Rydberg blockade on a 14-site patch of the honeycomb lattice, at detuning Δ = 2

14 atoms sit on a triangular grid of spacing 1 (dots are empty):
 .   .   1   .
   .   2   .   3
 .   .   4   5
   6   7   .   8
 9   .  10  11
  12  13   .   .
 .   .  14   .
A radius of 1.3 blockades 15 pairs: 1–2, 2–4, 3–5, 4–5, 4–7, 5–8, 6–7, 6–9, 7–10, 8–11, 9–12, 10–11, 10–13, 12–13, 13–14. No such pair may be doubly excited. In units of half the Rabi frequency, H = −Σ σˣᵢ − Δk on the allowed configurations, where k counts excited atoms and Δ = 2. Bound the lowest energy E₀.

Bounds, including those on Hψ/ψ, ⟨k⟩ and the cliques' levels, are rounded outwards (lower ones down, upper ones up). Widths come from the printed bounds.

Keeping the blockade only inside the cliques {1,2}, {3,5}, {4,7}, {6}, {8,11}, {9,12}, {10}, {13,14} enlarges the space, which can only lower the energy. Each clique is then a superatom whose drive grows as √size, with lowest level −(2 + √(4 + 4×2))/2 > −2.733 and −(2 + √(4 + 4×1))/2 > −2.415, so E₀ ≥ −6×2.733 − 2×2.415 = −21.228.

Off-diagonal elements are ≤ 0, so E₀ ≥ min Hψ/ψ for any ψ > 0 (Barta). The N(k) configurations with k excitations leave at most F(k) atoms free to be excited. Take ψ = 1.52ᵏ. Then Hψ/ψ (last column) is lowest for an excited set that leaves the most free:
k | N | such a set | its free atoms | F | −k/1.52 − 2k − 1.52F ≥
0 | 1 | {} | {1…14} | 14 | −21.28
1 | 14 | {1} | {3…14} | 12 | −20.9
2 | 76 | {1,3} | {4,6…14} | 10 | −20.52
3 | 205 | {1,3,4} | {6,8…14} | 8 | −20.14
4 | 292 | {1,3,4,6} | {8,10…14} | 6 | −19.76
5 | 215 | {1,3,4,6,8} | {10,12,13,14} | 4 | −19.37
6 | 75 | {1,3,4,6,12,14} | {8,10,11} | 3 | −20.51
7 | 11 | {1,3,4,6,8,10,12} | {14} | 1 | −20.13
8 | 1 | {1,3,4,6,8,10,12,14} | {} | 0 | −21.27
So this ψ gives E₀ ≥ −21.28. From above, ψ = 3.7ᵏ weights the rows by N×13.69ᵏ, mostly k = 5 (3.6%), k = 6 (17.4%), k = 7 (35.0%) and k = 8 (43.5%). The unrounded weights give ⟨k⟩ ≥ 7.176, so E₀ ≤ −(2 + 2/3.7)⟨k⟩ ≤ −18.23.

Now let ψ be any function of k. Barta gives E₀ ≥ −20.23 if every ratio r(k) = ψ(k+1)/ψ(k) has F(k)r(k) ≤ 20.23 − 2k − k/r(k−1). Rounding each down:
  r(0) = 20.23/14 → 1.445
  r(1) = (20.23 − 2 − 1/1.445)/12 → 1.461
  r(2) = (20.23 − 4 − 2/1.461)/10 → 1.486
  r(3) = (20.23 − 6 − 3/1.486)/8 → 1.526
  r(4) = (20.23 − 8 − 4/1.526)/6 → 1.601
  r(5) = (20.23 − 10 − 5/1.601)/4 → 1.776
  r(6) = (20.23 − 12 − 6/1.776)/3 → 1.617
  r(7) = (20.23 − 14 − 7/1.617)/1 → 1.9
and finally 20.23 − 16 − 8/1.9 ≈ 0.019 ≥ 0. This is a tridiagonal eigenproblem with squared off-diagonals (k+1)F(k) = 14, 24, 30, 32, 30, 24, 21, 8. Rayleigh's upper bound replaces F(k) by its mean (k+1)N(k+1)/N(k), giving 14, 2²×76/14 ≈ 21.7, 3²×205/76 ≈ 24.3, 4²×292/205 ≈ 22.8, 5²×215/292 ≈ 18.4, 6²×75/215 ≈ 12.6, 7²×11/75 ≈ 7.19, 8²×1/11 ≈ 5.82.

Or each excited atom brings its own factor:
atoms | neighbours | factor | true occupation ≈
1 | 1: {2} | 1.96 | 0.85
3 | 3: {5} | 1.96 | 0.85
14 | 14: {13} | 1.96 | 0.85
2 | 2: {1,4} | 0.74 | 0.003
6 | 6: {7,9} | 1.96 | 0.85
8 | 8: {5,11} | 1.96 | 0.85
9 | 9: {6,12} | 0.74 | 0.003
11 | 11: {8,10} | 0.74 | 0.003
12 | 12: {9,13} | 1.96 | 0.85
4 | 4: {2,5,7} | 1.96 | 0.84
5 | 5: {3,4,8} | 0.74 | 0.0002
7 | 7: {4,6,10} | 0.74 | 0.0002
10 | 10: {7,11,13} | 1.96 | 0.84
13 | 13: {10,12,14} | 0.74 | 0.0002
Of the 890 configurations, none is worse than the first of these three:
  none excited, all free: −8×1.96 − 6×0.74 ≥ −20.120
  {2,5,7,9,11,13} excited, none free: −12 − 6/0.74 ≥ −20.109
  {1,3,4,6,8,10,12,14} excited, none free: −16 − 8/1.96 ≥ −20.082
So E₀ ≥ −20.120, against −21.28 with one factor.

Barta's and Rayleigh's bounds, each optimized separately, with parameters counted after symmetry and widths relative to the 3.3404 that driving provably gains below −16:
  ψ(k), from the two tridiagonal eigenvalues (8 parameters): [−20.2260, −18.2754], 58%
  a factor per excited atom (14 parameters, 0.1 s): [−20.0915, −19.3392], 23%
  × a function of k (21 parameters): [−19.6349, −19.3394], 8.8%
  × a factor per free atom (32 parameters, 0.6 s): [−19.3539, −19.3404], 0.40%
  × pair factors at distance 2 in the blockade graph (47 parameters, 0.7 s): [−19.3484, −19.3404], 0.24%
  eigenvector (all 890 configurations): [−19.3405, −19.3404]

Eigenvectors also give E₀ ≥ −17.6702 at Δ = 1.75 and −21.0599 at 2.25. By concavity in Δ, the ground state's ⟨k⟩ lies between 4(19.3404 − 17.6702) = 6.6808 and 4(21.0599 − 19.3404) = 6.878.